Two strictly correlated electrons in a dome-shaped dot with a dome-shaped core

In the continuous plane, two electrons have a density ρ that is the sum of a part ∝ (1 − r²/4)^(3/2) for r < 2, holding 1.2, and a part ∝ (1 − r²/16) for r < 4, holding 0.8. Pairs at distance d repel with w = 1/d. V is the least mean repulsion of any plan, a joint distribution of the two positions with density ρ.

Bounds on the repulsion are rounded outwards (lower ones down, upper ones up). Gaps come from the printed numbers.

The distance is at most r₁ + r₂, with equality on opposite sides of the centre. Its mean is therefore at most ∫rρ ≈ 1.2·0.9817 + 0.8·(32/15) ≈ 2.885, and as w is falling and convex, V ≥ w(∫rρ) ≥ 0.346. Placing the second electron at −r₁ gives V ≤ ∫ρ/(4r) ≤ 0.576. Convexity also makes it best to match small radii with large ones, since swapping partners brings two distances closer together whenever one pair has both larger radii. With N(r) the mean number within r, the optimal plan has N(r₁) = t and N(r₂) = 2 − t, for t uniform in (0, 1). The two radii meet at r = 1.25.

To bound its energy, cut t into K equal slices. Since w is convex, a pair's mean repulsion in a slice is at least w at its mean distance (Jensen), and at most the chord of w there, drawn across all distances that the positions' ranges allow (w at the least, if they are unbounded). For K = 5, with the chords from unrounded radii:
t | inner radius | outer radius | mean distance | repulsion ≥ | ≤
0 to 0.2 | 0 to 0.495 | 2.83 to 4.00 | 0.3274 + 3.254 | 0.2792 | 0.2944
0.2 to 0.4 | 0.495 to 0.717 | 2.16 to 2.83 | 0.6112 + 2.492 | 0.3222 | 0.3290
0.4 to 0.6 | 0.717 to 0.902 | 1.68 to 2.16 | 0.8115 + 1.883 | 0.3711 | 0.3768
0.6 to 0.8 | 0.902 to 1.08 | 1.44 to 1.68 | 0.9892 + 1.552 | 0.3935 | 0.3962
0.8 to 1 | 1.08 to 1.25 | 1.25 to 1.44 | 1.16167 + 1.34208 | 0.3994 | 0.4016

Averaging over the slices, with the last upper bound standing for V in gap/V:
K | V ≥ | V ≤ | gap/V | time
1 | 0.346 | 0.552 | 58% | <0.01 s
2 | 0.351 | 0.398 | 13% | <0.01 s
5 | 0.35308 | 0.35960 | 1.8% | 0.01 s
20 | 0.35339 | 0.35383 | 0.12% | 0.03 s
100 | 0.3534184 | 0.3534371 | 0.0053% | 0.1 s
500 | 0.35341934 | 0.35342023 | 0.00025% | 0.7 s

The dual certificate is the Kantorovich potential u, with u′(r) = w′(r + f), where f is the partner's radius, and u(∞) = 0. Then u(r₁) + u(r₂) − w(d) is greatest on the plan, where it equals 0.680, so V = ∫ρu − 0.680. Uncertified values:
r | N(r) | f | w(r + f) | u(r) | u(f)
0.11 | 0.010 | 3.77 | 0.258 | 0.673 | 0.265
0.24 | 0.048 | 3.473 | 0.269 | 0.664 | 0.285
0.43 | 0.152 | 3.003 | 0.291 | 0.649 | 0.322
0.61 | 0.297 | 2.501 | 0.321 | 0.632 | 0.369
0.77 | 0.455 | 1.985 | 0.363 | 0.613 | 0.429
0.9 | 0.597 | 1.683 | 0.387 | 0.595 | 0.472
1 | 0.712 | 1.53 | 0.395 | 0.580 | 0.495
1.2 | 0.944 | 1.30 | 0.400 | 0.548 | 0.532
1.3 | 1.056 | 1.20 | 0.400 | 0.532 | 0.548
1.5 | 1.257 | 1.026 | 0.396 | 0.500 | 0.576
2.2 | 1.611 | 0.707 | 0.344 | 0.402 | 0.621
3 | 1.847 | 0.431 | 0.291 | 0.323 | 0.649